The order of the low levels of two electrons on six charges 5/4 (regular hexagon, R = 1.5 bohr)

Two electrons move in the continuum around fixed point charges: X(1), X(2), X(3), X(4), X(5) and X(6) go round a regular hexagon of side R, where R = 1.5. In atomic units Ĥ = h₁ + h₂ + 1/r₁₂, with h = −∇²/2 − (5/4)/r_X(1) − (5/4)/r_X(2) − (5/4)/r_X(3) − (5/4)/r_X(4) − (5/4)/r_X(5) − (5/4)/r_X(6). Energies omit the Coulomb energy among the centres, 6·(25/16)/1.5 + 6·(25/16)/2.598 + 3·(25/16)/3 ≈ 11.421. The point group is D6h, with X(1) at (1.50, 0, 0) and the others placed by symmetry. Levels are numbered 1¹A₁g, 2¹A₁g, … in each sector. How much of their order can be proved?

Bounds are rounded outwards (lower ones down, upper ones up). Gaps come from the printed numbers.

The states of h below −1.82 are counted by the eigenvalues above 1 of its Birman–Schwinger kernel. Expanding that in 1224 Sturmians, with a bound on the rest, shows that eigenvalue number 15 is at most 0.953, so there are only 14: 3×a₁g + 2×e₁u + e₂g + a₂u + b₁u + e₁g + b₂u. Gaussian orbitals |i⟩ approximate those, and 2×a₁g + e₁u + e₁g + b₁u + b₂u more allow for correlation. Bounds on their residuals prove h ≥ Σ eᵢ|i⟩⟨i| − 1.82(1 − P), where P projects on all 22. These are the main ones used below, with their radius about the centre of charge and their e:

orbital | √⟨r²⟩ | e
1a₁g | 1.42 | −4.368
1e₁u | 1.65 | −3.821
1e₂g | 1.88 | −3.031
1a₂u | 1.82 | −2.821
2a₁g | 2.0 | −2.592
1b₁u | 2.1 | −2.329

Without repulsion a configuration has its bare energy, the sum of its e. A state with an electron outside P is only known to lie above −4.368 − 1.82 = −6.188, a ceiling on every bound from these orbitals. Bazley's projection restores part of the repulsion: by Cauchy–Schwarz, 1/r₁₂ is at least the operator that is (Q r₁₂ Q)⁻¹ on a set Q of configurations and 0 elsewhere, so that replacement lowers every level. Here Q holds all 484 products, and the true Ĥ in the same space gives upper bounds (27 s). Each gap is relative to the level's distance below the one-electron ion at −4.367.

level | leading configuration (uncertified) | its bare energy | lower | upper | gap
1¹A₁g | (1a₁g)² 95% | −4.368 − 4.368 = −8.736 | −8.137 | −8.117 | 0.53%
1³E₁u | 1a₁g 1e₁u 99% | −4.368 − 3.821 = −8.189 | −7.748 | −7.740 | 0.24%
1¹E₁u | 1a₁g 1e₁u 94% | −4.368 − 3.821 = −8.189 | −7.498 | −7.452 | 1.5%
1¹E₂g | (1e₁u)² 76% | −3.821 − 3.821 = −7.642 | −7.186 | −7.178 | 0.28%
1³A₂g | (1e₁u)² 99% | −3.821 − 3.821 = −7.642 | −7.160 | −7.147 | 0.47%
2¹A₁g | (1e₁u)² 91% | −3.821 − 3.821 = −7.642 | −7.012 | −6.953 | 2.3%
1³E₂g | 1a₁g 1e₂g 99% | −4.368 − 3.031 = −7.399 | −6.929 | −6.902 | 1.1%
2¹E₂g | 1a₁g 1e₂g 73% | −4.368 − 3.031 = −7.399 | −6.761 | −6.658 | 4.5%
1³A₂u | 1a₁g 1a₂u 99% | −4.368 − 2.821 = −7.189 | −6.734 | −6.706 | 1.2%
1¹A₂u | 1a₁g 1a₂u 97% | −4.368 − 2.821 = −7.189 | −6.664 | −6.602 | 2.8%
1³B₁u | 1e₁u 1e₂g 89% | −3.821 − 3.031 = −6.852 | −6.498 | −6.488 | 0.47%
1³A₁g | 1a₁g 2a₁g 97% | −4.368 − 2.592 = −6.960 | −6.495 | −6.479 | 0.76%
1³B₂u | 1e₁u 1e₂g 99% | −3.821 − 3.031 = −6.852 | −6.487 | −6.477 | 0.47%
3¹A₁g | 1a₁g 2a₁g 93% | −4.368 − 2.592 = −6.960 | −6.400 | −6.356 | 2.2%
1¹B₁u | 1a₁g 1b₁u 56% | −4.368 − 2.329 = −6.697 | −6.380 | −6.358 | 1.1%
2³E₁u | 1e₁u 1e₂g 98% | −3.821 − 3.031 = −6.852 | −6.380 | −6.346 | 1.7%

The same calculation puts every other level at −6.316 or above, so exactly 5·1 + 3·2 + 5·3 + 3·6 = 44 states lie lower, counting each level's spin and spatial degeneracy. The proved order is 1¹A₁g < 1³E₁u < 1¹E₁u < 1¹E₂g < 1³A₂g < 2¹A₁g < 1³E₂g < {2¹E₂g, 1³A₂u, 1¹A₂u} < {1³B₁u, 1³A₁g, 1³B₂u} < {3¹A₁g, 1¹B₁u, 2³E₁u}, with chains of overlapping enclosures in braces. Within braces, 1³A₂u lies below 1¹A₂u; 1³B₁u lies below 1³B₂u. Repulsion puts 1³B₂u below 3¹A₁g, although 1e₁u 1e₂g starts 0.108 above 1a₁g 2a₁g.

Separate Temple–Lehmann bounds with correlated Gaussians narrow 1¹A₁g to [−8.120634, −8.120516], 1³E₁u to [−7.741708, −7.741389] and 1¹E₁u to [−7.461248, −7.460647].

Where one configuration makes up at least half of both a triplet and a singlet of the same symmetry, the best of these enclosures test Hund's rule. The means are those of the pure configuration in each spin:

configuration | levels | ⟨r₁₂⟩ | ⟨1/r₁₂⟩ | singlet − triplet | lower level
1a₁g 1e₁u | 1³E₁u, 1¹E₁u | 2.43, 1.60 | 0.460, 0.818 | [0.280141, 0.281061] | triplet
1a₁g 1e₂g | 1³E₂g, 2¹E₂g | 2.24, 2.13 | 0.509, 0.663 | [0.141, 0.271] | triplet
1a₁g 1a₂u | 1³A₂u, 1¹A₂u | 2.31, 2.02 | 0.496, 0.625 | [0.042, 0.132] | triplet
1a₁g 2a₁g | 1³A₁g, 3¹A₁g | 2.31, 2.18 | 0.503, 0.661 | [0.079, 0.139] | triplet